Concavity between exact solutions for a sextic potential in three dimensions

(a) A particle in three dimensions has H = −∇² + V with V = r⁶/16 − r⁴/4 − 11r²/4 (ħ²/2m = 1). E₀ is its lowest energy with angular momentum ℓ = 1. Enclose E₀ using nearby potentials whose lowest states are known in closed form.
(b) As in (a), with V = 4r⁶ − 2r⁴ − 95r²/4.

Bounds, including those on roots, are rounded outwards (lower ones down, upper ones up). Gaps and percentages come from the rounded numbers as printed.

(a) Writing ψ = rYf(r), with Y a spherical harmonic, makes f a radial function in 5 dimensions, with ∇²f = f″ + 4f′/r and weight r⁴.

Let λ be the coefficient of r² in V, here −11/4. The lowest level E(λ) is a minimum of linear functions, so it is concave. With φ = e^(r²/4 − r⁴/16),
  Hφ = [(λ + 3/2)r² − 5/2]φ
  H(r²φ) = [(λ + 5/2)r⁴ − 9r²/2 − 10]φ
  H(r⁴φ) = [(λ + 7/2)r⁶ − 13r⁴/2 − 28r²]φ
  H(r⁶φ) = [(λ + 9/2)r⁸ − 17r⁶/2 − 54r⁴]φ
At λ = −N − 3/2, H keeps polynomials of degree N in r², times φ. The N + 1 eigenfunctions so found have at most N nodes, so they are the lowest.

N = 0, λ = −3/2: E = −5/2.

N = 1, λ = −5/2: the matrix [[−5/2, −10], [−1, −9/2]] has the characteristic polynomial E² + 7E + 5/4, with lowest root −7/2 − √11, between −6.8167 and −6.8166.

N = 2, λ = −7/2: the matrix [[−5/2, −10, 0], [−2, −9/2, −28], [0, −1, −13/2]] has the characteristic polynomial E³ + 27E²/2 + 35E/4 − 1015/8, with lowest root between −11.8603 and −11.8602.

N = 3, λ = −9/2: the matrix [[−5/2, −10, 0, 0], [−3, −9/2, −28, 0], [0, −2, −13/2, −54], [0, 0, −1, −17/2]] has the characteristic polynomial E⁴ + 22E³ + 63E²/2 − 1777E/2 − 19415/16, with lowest root between −17.5416 and −17.5415.

The chord from N = 1 to 2 lies under the curve, so E₀ ≥ (3/4)(−6.8167) + (1/4)(−11.8603) ≥ −8.0776. The chord from N = 3 to 2, continued, lies over it: E₀ ≤ (7/4)(−11.8602) − (3/4)(−17.5416) ≤ −7.5991. The chord from N = 0 to 1, continued, lies over it: E₀ ≤ (5/4)(−6.8166) − (1/4)(−2.5) ≤ −7.8957.

A rough trial state does no better. Take f = φ = r^(15/2) e^(−r²), so that f′/φ = 15/(2r) − 2r. Averaging over the normalized φ², ⟨rⁿ⁺²⟩/⟨rⁿ⟩ = (n + 20)/4, so ⟨1/r²⟩ = 2/9, ⟨r²⟩ = 5, ⟨r⁴⟩ = 55/2 and ⟨r⁶⟩ = 165. Then
  kinetic = ⟨4r² − 30 + 225/(4r²)⟩ = 20 − 30 + 25/2 = 5/2
  potential = ⟨r⁶/16 − r⁴/4 − 11r²/4⟩ = 165/16 − 55/8 − 55/4 = −165/16
and E₀ ≤ 5/2 − 165/16 = −125/16 = −7.8125.

So −8.0776 ≤ E₀ ≤ −7.8957, a gap of 4.2% of the height above the bottom of the well (4.29). Numerically (uncertified) E₀ ≈ −8.01305. On the same scale the lower bound misses it by 1.5%, and the upper bounds −7.5991, −7.8957 and −7.8125 by 9.6%, 2.7% and 4.7%.

(b) Let λ be the coefficient of r² in V, here −95/4. With φ = e^(r²/4 − r⁴/2),
  Hφ = [(λ + 55/4)r² − 5/2]φ
  H(r²φ) = [(λ + 87/4)r⁴ − 9r²/2 − 10]φ
  H(r⁴φ) = [(λ + 119/4)r⁶ − 13r⁴/2 − 28r²]φ
  H(r⁶φ) = [(λ + 151/4)r⁸ − 17r⁶/2 − 54r⁴]φ
At λ = −8N − 55/4, H keeps polynomials of degree N in r², times φ.

N = 0, λ = −55/4: E = −5/2.

N = 1, λ = −87/4: the matrix [[−5/2, −10], [−8, −9/2]] has the characteristic polynomial (2E − 11)(2E + 25)/4, with lowest root −25/2.

N = 2, λ = −119/4: the matrix [[−5/2, −10, 0], [−16, −9/2, −28], [0, −8, −13/2]] has the characteristic polynomial E³ + 27E²/2 − 1309E/4 − 12215/8, with lowest root between −24.3607 and −24.3606.

N = 3, λ = −151/4: the matrix [[−5/2, −10, 0, 0], [−24, −9/2, −28, 0], [0, −16, −13/2, −54], [0, 0, −8, −17/2]] has the characteristic polynomial E⁴ + 22E³ − 1897E²/2 − 21993E/2 + 1226585/16, with lowest root between −37.9548 and −37.9547.

The chord from N = 1 to 2 lies under the curve, so E₀ ≥ (3/4)(−12.5) + (1/4)(−24.3607) ≥ −15.4652. The chord from N = 3 to 2, continued, lies over it: E₀ ≤ (7/4)(−24.3606) − (3/4)(−37.9548) ≤ −14.1649. The chord from N = 0 to 1, continued, lies over it: E₀ ≤ (5/4)(−12.5) − (1/4)(−2.5) ≤ −15.

A rough trial state does no better. Take f = φ = r⁵ e^(−5r²/2), so that f′/φ = 5/r − 5r. Averaging over the normalized φ², ⟨rⁿ⁺²⟩/⟨rⁿ⟩ = (n + 15)/10, so ⟨1/r²⟩ = 10/13, ⟨r²⟩ = 3/2, ⟨r⁴⟩ = 51/20 and ⟨r⁶⟩ = 969/200. Then
  kinetic = ⟨25r² − 50 + 25/r²⟩ = 75/2 − 50 + 250/13 = 175/26
  potential = ⟨4r⁶ − 2r⁴ − 95r²/4⟩ = 969/50 − 51/10 − 285/8 = −4269/200
and E₀ ≤ 175/26 − 4269/200 = −37997/2600 < −14.6142.

So −15.4652 ≤ E₀ ≤ −15.0000, a gap of 4.1% of the height above the bottom of the well (11.4). Numerically (uncertified) E₀ ≈ −15.29427. On the same scale the lower bound misses it by 1.5%, and the upper bounds −14.1649, −15.0000 and −14.6142 by 9.9%, 2.6% and 6.0%.